Necessary and sufficient conditions for the finite-range well r⁶(1 − r⁴) to bind

In the continuum in three dimensions, H = −∇² − g v(r) (ħ = 1, mass ½), with v(r) = r⁶(1 − r⁴) for r < 1 and v = 0 beyond. For angular momenta ℓ = 0, 1, 2, 4, 5, 7 and 8, bound the coupling at which the first bound state appears.

Bounds and their coefficients are rounded outwards (lower bounds down, sufficient couplings up). The table of lower bounds and the errors come from the printed numbers.

With t = ln r and λ = ℓ + ½, a sector binds exactly when some w(t), which stands for √r times the radial function, has ∫(w′² + λ²w²) dt < g∫q w² dt, where q = r²v. Hölder's inequality and the sharp Sobolev inequality on the line then require g^p I(p) ≥ C(2λ)^(2p−1), with I(p) = ∫q^p dt and C = p^p Γ(p)²/((p − 1)^(p−1) Γ(2p)) (Glaser–Martin–Grosse–Thirring). p = 1 is Bargmann's condition.

I(1) = ∫₀¹ [r⁷ − r¹¹] dr = 1/8 − 1/12 = 1/24 ≈ 0.0416667, so g ≥ 48λ
I(5/4) ≈ 0.0227018, so g ≥ 53.273λ^(6/5)
I(3/2) ≈ 0.0126984, so g ≥ 46.918λ^(4/3)
I(2) = ∫₀¹ [r¹⁵ − 2r¹⁹ + r²³] dr = 1/16 − 1/10 + 1/24 = 1/240 ≈ 0.00416667, so g ≥ 35.777λ^(3/2)
I(3) = ∫₀¹ [r²³ − 3r²⁷ + 3r³¹ − r³⁵] dr = 1/24 − 3/28 + 3/32 − 1/36 = 1/2016 ≈ 0.000496032, so g ≥ 24.393λ^(5/3)
I(4) = ∫₀¹ [r³¹ − 4r³⁵ + 6r³⁹ − 4r⁴³ + r⁴⁷] dr = 1/32 − 1/9 + 3/20 − 1/11 + 1/48 = 1/15840 ≈ 0.0000631313, so g ≥ 19.249λ^(7/4)
I(6) = ∫₀¹ [r⁴⁷ − 6r⁵¹ + 15r⁵⁵ − 20r⁵⁹ + 15r⁶³ − 6r⁶⁷ + r⁷¹] dr = 1/48 − 3/26 + 15/56 − 1/3 + 15/64 − 3/34 + 1/72 = 1/891072 ≈ 1.12224×10⁻⁶, so g ≥ 14.635λ^(11/6)
p → ∞ is Hardy's bound. q peaks at r ≈ 0.904, where dq/dr = 8r⁷ − 12r¹¹ vanishes, and q ≤ 0.14815 gives g ≥ 6.7499λ².

The resulting lower bounds on g are:
ℓ | p = 1 | 5/4 | 3/2 | 2 | 3 | 4 | 6 | ∞
0 | 24.0 | 23.1 | 18.6 | 12.6 | 7.68 | 5.72 | 4.10 | 1.68
1 | 72.0 | 86.6 | 80.5 | 65.7 | 47.9 | 39.1 | 30.7 | 15.1
2 | 120 | 159.9 | 159.1 | 141 | 112 | 95.6 | 78.5 | 42.1
4 | 216 | 323 | 348 | 341 | 299 | 267 | 230 | 136
5 | 264 | 412 | 455 | 461 | 418 | 380 | 333 | 204
7 | 360 | 597 | 688 | 734 | 700 | 654 | 588 | 379
8 | 408 | 694 | 813 | 886 | 863 | 814 | 740 | 487

Martin's s-wave condition is g² ∫v dr ∫r²v dr ≥ 1. Here ∫v dr = 1/7 − 1/11 = 4/77 ≈ 0.0519481 and ∫r²v dr = 1/9 − 1/13 = 4/117 ≈ 0.0341880, so g ≥ 23.7.

Any trial w gives a sufficient coupling, the left side's integral over the right's. Calogero's has a kink at r = R, and the Sobolev optimizers are smooth.
ℓ = 0: √min(r/R, R/r) with R = 0.85 gives 1/0.037495, or 26.68. √sech(ln(r/0.81)) gives (3π/8)/0.0412204, or 28.6.
ℓ = 1: min(r/R, R/r)^(3/2) with R = 0.86 gives 3/0.031171, or 96.3. √sech(3 ln(r/0.83)) gives (9π/8)/0.0385776, or 91.7.
ℓ = 2: min(r/R, R/r)^(5/2) with R = 0.86 gives 5/0.026637, or 188. √sech(5 ln(r/0.84)) gives (15π/8)/0.0352249, or 167.3.
ℓ = 4: min(r/R, R/r)^(9/2) with R = 0.86 gives 9/0.020480, or 440. √sech(9 ln(r/0.86)) gives (27π/8)/0.0290738, or 364.7.
ℓ = 5: min(r/R, R/r)^(11/2) with R = 0.87 gives 11/0.018363, or 600. sech(11 ln(r/0.85)/2) gives (44/3)/0.0302645, or 484.7.
ℓ = 7: min(r/R, R/r)^(15/2) with R = 0.87 gives 15/0.015101, or 994. sech(15 ln(r/0.86)/2) gives 20/0.0262874, or 760.9.
ℓ = 8: min(r/R, R/r)^(17/2) with R = 0.88 gives 17/0.013891, or 1224. sech(17 ln(r/0.86)/2) gives (68/3)/0.0245694, or 922.6.

A validated node count gives the true thresholds, and relative errors are measured from the middle of its interval. The table has them for the better upper bound and for the best finite p above. Its last columns share out the latter's loss, unless that is negligible, between the two inequalities, in the true state (uncertified).
ℓ | between | upper bound's error | p | its error | Hölder's share | Sobolev's
0 | 25.880 and 25.881 | 3.1% | 1 | 7.3% | 61% | 39%
1 | 88.64 and 88.65 | 3.4% | 5/4 | 2.3% | 89% | 11%
2 | 165.65 and 165.66 | 0.99% | 5/4 | 3.5% | 78% | 22%
4 | 361.17 and 361.18 | 0.98% | 3/2 | 3.6% | 80% | 20%
5 | 479.34 and 479.35 | 1.1% | 2 | 3.8% | 81% | 19%
7 | 756.05 and 756.06 | 0.64% | 2 | 2.9% | 83% | 17%
8 | 914.49 and 914.50 | 0.89% | 2 | 3.1% | 80% | 20%